Quantum free energy of a quartic well with a shoulder at T = 1

With ħ and Boltzmann's constant 1, H = p²/2 + V on the whole line, and V = x⁴ − (1/2)x² + x. Bound F = −T ln Z, where Z = tr e^(−H/T).

Bounds are rounded outwards (lower ones down, upper ones up), and the gaps between them come from the printed numbers, unless stated otherwise.

Take a Gaussian state centred at −1/3 with variances 1/3 in x and 9/7 in p. By Wick, ⟨x⁴⟩ = 46/81 and ⟨x²⟩ = 4/9, so ⟨H⟩ = 9/14 + 46/81 − 2/9 − 1/3 = 743/1134. The variances' product is (n + ½)² = 3/7, and that Bose occupation n gives the entropy S = (n + 1)ln(n + 1) − n ln n ≈ 0.45471. Any state has ⟨H⟩ − TS ≥ F (Gibbs–Bogoliubov), so F ≤ 0.2005.

Oscillator states |n⟩ of frequency 2 about −1/3 have ⟨H⟩ = (3/8)n² + (35/24)n + 457/1296, whose lowest values are 0.353, 2.186, 4.769, 8.103, 12.186. By Peierls's inequality their Boltzmann factors sum to at most Z, so all those with n ≤ 39 together give F ≤ 0.1936.

From below, V = x² + x − 9/16 + P with P = (x² − 3/4)² ≥ 0. Dropping P lowers every level, and leaves a harmonic well with floor −13/16 at −1/2 and ω² = 2. The floor plus T ln(2 sinh(ω/2T)), about −0.81250 + 0.42856, gives F ≥ −0.3840.

Golden–Thompson, tr e^(A+B) ≤ tr e^A e^B, puts F above its classical value: Z ≤ √(T/2π) ∫e^(−V/T). The first factor is 0.398942, and interval arithmetic puts the integral at most 2.6762, so F ≥ −0.0655. Keeping ω²(x + 1/3)²/2 with the kinetic energy, for ω = 5/3, Mehler's kernel gives Z ≤ √(ω/(2π sinh(ω/T))) ∫exp((κ(x + 1/3)² − V)/T) with κ = ω²/2 − Tω tanh(ω/2T) ≈ 0.2518. The first factor is 0.32235, and with κ unrounded the integral is at most 2.940, so F ≥ 0.0537.

Jensen's inequality for paths about their centroid (Feynman–Hibbs) smears V with variance 1/(12T) = 1/12 into x⁴ + x − 1/48. The same formula then bounds Z from below, with an integral of at least 2.1837, so F ≤ 0.1380. Binding paths to their centroid with frequency ω = 2 (Feynman–Kleinert) cuts the variance to v = (T/ω²)(u coth u − 1) ≈ 0.0782588, where u = ω/2T, and adds T ln(sinh u/u) − ω²v/2 ≈ 0.004922. The potential is then about x⁴ − 0.03045x² + x − 0.01583. Unrounded, it gives an integral of at least 2.199746, so F ≤ 0.1306.

Another split, picked for its gap in a larger basis, is V = (9/2)x² + x − 25/4 + P with P = (x² − 5/2)². Now keep P, and let Π project on the harmonic well's lowest states. The levels of ΠHΠ bound F from above. Replacing P by the smaller PΠ(ΠPΠ)⁻¹ΠP (Bazley–Fox) bounds it from below, and changes only finitely many harmonic levels, so the rest sum exactly. Gaps are relative to the estimated mean energy above V's minimum, Δ ≈ 1.36.
states | F ≥ | F ≤ | gap/Δ | time
2 | −0.338 | 0.424 | 56% | <0.01 s
4 | 0.118 | 0.137 | 1.4% | <0.01 s
6 | 0.1231 | 0.1253 | 0.16% | <0.01 s
8 | 0.12346 | 0.12364 | 0.013% | <0.01 s
12 | 0.1234864 | 0.1234884 | 0.00015% | <0.01 s
16 | 0.1234867 | 0.1234868 | 7.4×10⁻⁶% | <0.01 s
With 8 states the first levels lie in [0.3091, 0.3092], [2.0178, 2.0180], [4.166, 4.173], [6.686, 6.694], [9.46, 9.57]. With the first split, 12 states would leave an unrounded gap of 0.038% of Δ.

These are the bounds on F over a range of temperatures, with each simple method's parameters chosen anew.
T | harmonic: F ≥ | classical: F ≥ | Mehler: F ≥ | 16 states | Gaussian: F ≤ | Peierls: F ≤ | Hibbs: F ≤ | Kleinert: F ≤
4 | −4.419 | −3.312 | −3.257 | [−3.227, −3.226] | −2.973 | −3.072 | −3.226 | −3.226
2 | −1.393 | −0.786 | −0.706 | [−0.662, −0.661] | −0.521 | −0.556 | −0.658 | −0.659
1 | −0.384 | −0.066 | 0.053 | [0.123, 0.124] | 0.201 | 0.194 | 0.138 | 0.131
1/2 | −0.136 | −0.011 | 0.180 | [0.292, 0.293] | 0.338 | 0.339 | 0.351 | 0.312
1/4 | −0.101 | −0.168 | 0.142 | [0.308, 0.309] | 0.348 | 0.349 | 0.536 | 0.341